A two-dimensional exciton near a dielectric interface

At the distance d = 0.5 begins a medium with 1/9 times the permittivity, so v = 1/r + 0.8/√(r² + 1). In excitonic units the relative motion in the continuum plane has H = −½∇² + V, with V = −v. Enclose E, the lowest level with angular momentum m = 2.

Bounds are rounded outwards (lower ones down, upper ones up), and coefficients so as to lower each tangent and raise the parabola. Gaps and percentages come from the printed numbers.

On radial functions, with measure r dr, H = −½(d²/dr² + (1/r)d/dr) + 2/r² + V. Near 0, v ≈ 1/r + 0.8, and far out v ≈ 1.8/r − 0.4/r³. Since V ≥ −1.8/r, the Coulomb level with no nodes, n = 5/2, gives E ≥ −1.8²/(2·2.5²) = −162/625. V is convex in 1/r, so it lies above its tangent at r = 3.7, −0.0143 − 1.72/r. Hence E ≥ −0.0143 − 1.72²/(2·2.5²) ≥ −0.251. V is concave in r², so it lies below the parabola −0.5123 + 0.00625r² that touches at r = 5.2. Its frequency is ω = √0.0125, so E ≤ −0.5123 + 3ω ≤ −0.1768.

The positive function ψ = r² (r + 0.4)^(0.104) exp(−0.7r) has
  Hψ/ψ = V − 0.245 + 1.1/r + 0.7228/(r + 0.4) + 0.046592/(r + 0.4)².
Interval arithmetic shows that this exceeds −0.249 everywhere, so by Barta's theorem E does too.
Some values, each from the unrounded v:
r | r·v | V | tangent | parabola | Hψ/ψ
0.1 | 1.08 | −10.8 | −17.2 | −0.512 | 1.59
0.4 | 1.30 | −3.24 | −4.31 | −0.511 | 0.239
1 | 1.57 | −1.57 | −1.73 | −0.506 | −0.171
2 | 1.72 | −0.858 | −0.874 | −0.487 | −0.244
3 | 1.76 | −0.586 | −0.588 | −0.456 | −0.248
4 | 1.78 | −0.444 | −0.444 | −0.412 | −0.247
7 | 1.79 | −0.256 | −0.260 | −0.206 | −0.245
10 | 1.80 | −0.180 | −0.186 | 0.113 | −0.245
20 | 1.80 | −0.0900 | −0.100 | 1.99 | −0.244

Temple's E ≥ ⟨H⟩ − variance/(ρ − ⟨H⟩) needs a floor ρ under all but one level of m = 2. The tangent at r = 7, with n = 7/2, gives −0.0023 − 1.777²/(2·3.5²) ≥ −0.1312. That is used as ρ. The trial φ = r² (1 + 0.46r)exp(−0.86r) has Hφ = r² (0.5548 − 0.170108r)exp(−0.86r) + (V + 1/r)φ, so ⟨H⟩ ≈ 0.24162 − 0.48664 = −0.24502, the first term being kinetic, with variance 1.36e-4. Subtracting 1.36e-4/0.114 gives E ≥ −0.2463.

Lehmann's and Ritz's bounds from r² (1 + (α − 0.4)r)exp(−αr), with a geometric sequence of α chosen afresh in each row. The moments (uncertified) are Ritz's, and the variance is that of the mixture with the highest Temple bound. Gaps are relative to the binding at the best upper bound.
functions | first α | ratio | ⟨r⟩ | ⟨v⟩ | variance | lower | upper | gap/binding | seconds, given the α
1 | 0.86 | – | 4.23 | 0.487 | 1.4e-4 | −0.2463 | −0.2450 | 0.0053 | 0.006
2 | 0.75 | 1.5 | 4.45 | 0.470 | 2.5e-6 | −0.245639 | −0.245621 | 7.3e-5 | 0.008
3 | 0.75 | 1.3 | 4.43 | 0.471 | 6.2e-7 | −0.2456351 | −0.2456304 | 1.9e-5 | 0.009
5 | 0.7 | 1.3 | 4.43 | 0.471 | 3.1e-7 | −0.2456317 | −0.2456304 | 5.3e-6 | 0.01
8 | 0.7 | 1.2 | 4.43 | 0.471 | 4.8e-9 | −0.2456308207 | −0.2456308119 | 3.6e-8 | 0.02

So −0.2456308207 ≤ E ≤ −0.2456308119. Half of the variance comes from r < 4.1 with one function, and from r < 12 with 8. Relative to the binding energy, the earlier lower bounds fall short of the best upper one by 5.5% (Coulomb), 2.2% (tangent) and 1.4% (Barta).

Varying d:
d | tangent | parabola | lower | upper
0.175 | −0.2584 | −0.1795 | −0.25696 | −0.25695
0.35 | −0.2552 | −0.1783 | −0.25151 | −0.25150
0.5 | −0.251 | −0.1768 | −0.24564 | −0.24563
0.7 | −0.2447 | −0.1743 | −0.23728 | −0.23727
1.4 | −0.2197 | −0.1628 | −0.21055 | −0.21054